25 free fermions in a polyomino of 15 squares

· · · A B C ·
D E F G H I J
K L M N O · ·

A to O are unit squares. Spinless fermions fill the lowest 25 levels λₙ of the continuum −∇² in their union, which has hard walls. Bound each level and the total energy. Which level is sin πx sin πy?

Bounds are rounded outwards (lower ones down, upper ones up). Gaps and percentages come from the printed bounds.

With area 15, the Li–Yau bound on the sum is 2π×25²/15 ≥ 261.7. Cutting the region into rectangles, and freeing each side that isn't entirely wall, lowers every level. A rectangle's levels are π² times the sum of (half-waves/length)² along x and y:

piece | size | hard on | levels/π²
ABGHNO | 2×3 | bottom, top | 0 + (1/3)² = 1/9; (1/2)² + (1/3)² = 13/36; 0 + (2/3)² = 4/9; (1/2)² + (2/3)² = 25/36; 0 + 1 = 1; 1 + (1/3)² = 10/9; (1/2)² + 1 = 5/4; 1 + (2/3)² = 13/9; 0 + (4/3)² = 16/9; 1 + 1 = 2; (1/2)² + (4/3)² = 73/36; (3/2)² + (1/3)² = 85/36; too high: (3/2)² + (2/3)² = 97/36
C | 1×1 | right, top | (1/2)² + (1/2)² = 1/2; too high: (1/2)² + (3/2)² = 5/2
DEFKLM | 3×2 | left, bottom, top | (1/6)² + (1/2)² = 5/18; (1/2)² + (1/2)² = 1/2; (5/6)² + (1/2)² = 17/18; (1/6)² + 1 = 37/36; (1/2)² + 1 = 5/4; (7/6)² + (1/2)² = 29/18; (5/6)² + 1 = 61/36; (1/6)² + (3/2)² = 41/18; (7/6)² + 1 = 85/36; too high: (1/2)² + (3/2)² = 5/2
IJ | 2×1 | right, bottom | (1/4)² + (1/2)² = 5/16; (3/4)² + (1/2)² = 13/16; (5/4)² + (1/2)² = 29/16; (1/4)² + (3/2)² = 37/16; too high: (3/4)² + (3/2)² = 45/16

Hard partitions raise every level:

piece | size | levels/π²
ABC | 3×1 | (1/3)² + 1 = 10/9; (2/3)² + 1 = 13/9; 1 + 1 = 2; (4/3)² + 1 = 25/9; too high: (5/3)² + 1 = 34/9
DEFGHKLMNO | 5×2 | (1/5)² + (1/2)² = 29/100; (2/5)² + (1/2)² = 41/100; (3/5)² + (1/2)² = 61/100; (4/5)² + (1/2)² = 89/100; (1/5)² + 1 = 26/25; (2/5)² + 1 = 29/25; 1 + (1/2)² = 5/4; (3/5)² + 1 = 34/25; (4/5)² + 1 = 41/25; (6/5)² + (1/2)² = 169/100; 1 + 1 = 2; (7/5)² + (1/2)² = 221/100; (1/5)² + (3/2)² = 229/100; (2/5)² + (3/2)² = 241/100; (6/5)² + 1 = 61/25; (3/5)² + (3/2)² = 261/100; (8/5)² + (1/2)² = 281/100; (4/5)² + (3/2)² = 289/100; (7/5)² + 1 = 74/25; too high: 1 + (3/2)² = 13/4
IJ | 2×1 | (1/2)² + 1 = 5/4; 1 + 1 = 2; too high: (3/2)² + 1 = 13/4

Crouzeix–Raviart levels μₙ on triangles of diameter at most h give 1/λₙ ≤ 1/μₙ + (0.1893h)² (Liu). This proves λ₂₉ ≥ 30.2, which lets the Lehmann–Goerisch method turn 28 piecewise polynomial Ritz functions into lower bounds. Level by level, there are four lower bounds and two upper ones:

n | ≥ cut | ≥ enclosing 7×3 box | ≥ Liu | ≥ Lehmann | ≤ Ritz | ≤ partitioned
1 | 1.09 | 1.29 | 2.19 | 2.20068 | 2.20070 | 2.87
2 | 2.74 | 1.90 | 3.23 | 3.24500 | 3.24501 | 4.05
3 | 3.08 | 2.90 | 4.46 | 4.48081 | 4.48083 | 6.03
4 | 3.56 | 4.31 | 6.08 | 6.10361 | 6.10362 | 8.79
5 | 4.38 | 4.58 | 6.75 | 6.79187 | 6.79189 | 10.27
6 | 4.93 | 5.19 | 8.45 | 8.49559 | 8.49560 | 10.97
7 | 4.93 | 6.13 | 9.87 | 9.93911 | 9.93914 | 11.45
8 | 6.85 | 6.19 | 10.79 | 10.85126 | 10.85128 | 12.34
9 | 8.01 | 7.60 | 11.10 | 11.17037 | 11.17039 | 12.34
10 | 9.32 | 8.34 | 12.03 | 12.10464 | 12.10465 | 13.43
11 | 9.86 | 9.42 | 12.84 | 12.91091 | 12.91093 | 14.26
12 | 10.14 | 10.07 | 14.12 | 14.20322 | 14.20323 | 16.19
13 | 10.96 | 10.67 | 14.70 | 14.81694 | 14.81697 | 16.68
14 | 12.33 | 10.96 | 16.04 | 16.15687 | 16.15689 | 19.74
15 | 12.33 | 11.63 | 17.24 | 17.36513 | 17.36516 | 19.74
16 | 14.25 | 11.68 | 19.00 | 19.18780 | 19.18785 | 19.74
17 | 15.90 | 13.09 | 19.41 | 19.59448 | 19.59453 | 21.82
18 | 16.72 | 13.98 | 19.60 | 19.73920 | 19.73921 | 22.61
19 | 17.54 | 14.25 | 21.86 | 22.08569 | 22.08578 | 23.79
20 | 17.88 | 14.90 | 22.34 | 22.57475 | 22.57484 | 24.09
21 | 19.73 | 17.12 | 23.12 | 23.35347 | 23.35362 | 25.76
22 | 20.01 | 17.27 | 23.89 | 24.13479 | 24.13504 | 27.42
23 | 22.48 | 17.41 | 25.04 | 25.35717 | 25.35754 | 27.74
24 | 22.82 | 17.74 | 25.41 | 25.67692 | 25.67733 | 28.53
25 | 23.30 | 18.35 | 27.19 | 27.49451 | 27.49555 | 29.22

Below, bracketing sums the cut and partitioned columns, and the finer Liu row and the last row sum theirs. The other rows are separate runs. Rows with a polynomial degree use Lehmann–Goerisch and Ritz, on meshes that are plain or graded towards the re-entrant corners. Liu's totals are compared with the last upper bound.

method | size | total ≥ | total ≤ | gap/upper | time
bracketing | 4 and 3 pieces | 295 | 430 | 31% | –
Liu, h = 0.35 | 680 edges | 337.1 | – | 11% | 0.1 s
Liu, h = 0.088 | 11360 edges | 376.7 | – | 0.88% | 3.8 s
degree 2 | 201 functions | no bound, as Ritz value 28 is 31.11 | 394.2 | – | 30 ms
degree 3 | 481 functions | 375.6 | 380.9 | 1.4% | 90 ms
degree 3, graded | 787 functions | 377.5 | 380.6 | 0.81% | 0.1 s
degree 5, graded | 3141 functions | 380.0347 | 380.0376 | 0.00076% | 0.5 s

The function sin πx sin πy vanishes on every grid line, so 2π² = 19.739… is an exact level. Only the enclosure of λ₁₈ contains it, so it is that level, and simple. It has 15 nodal domains, where Courant's theorem allows 18.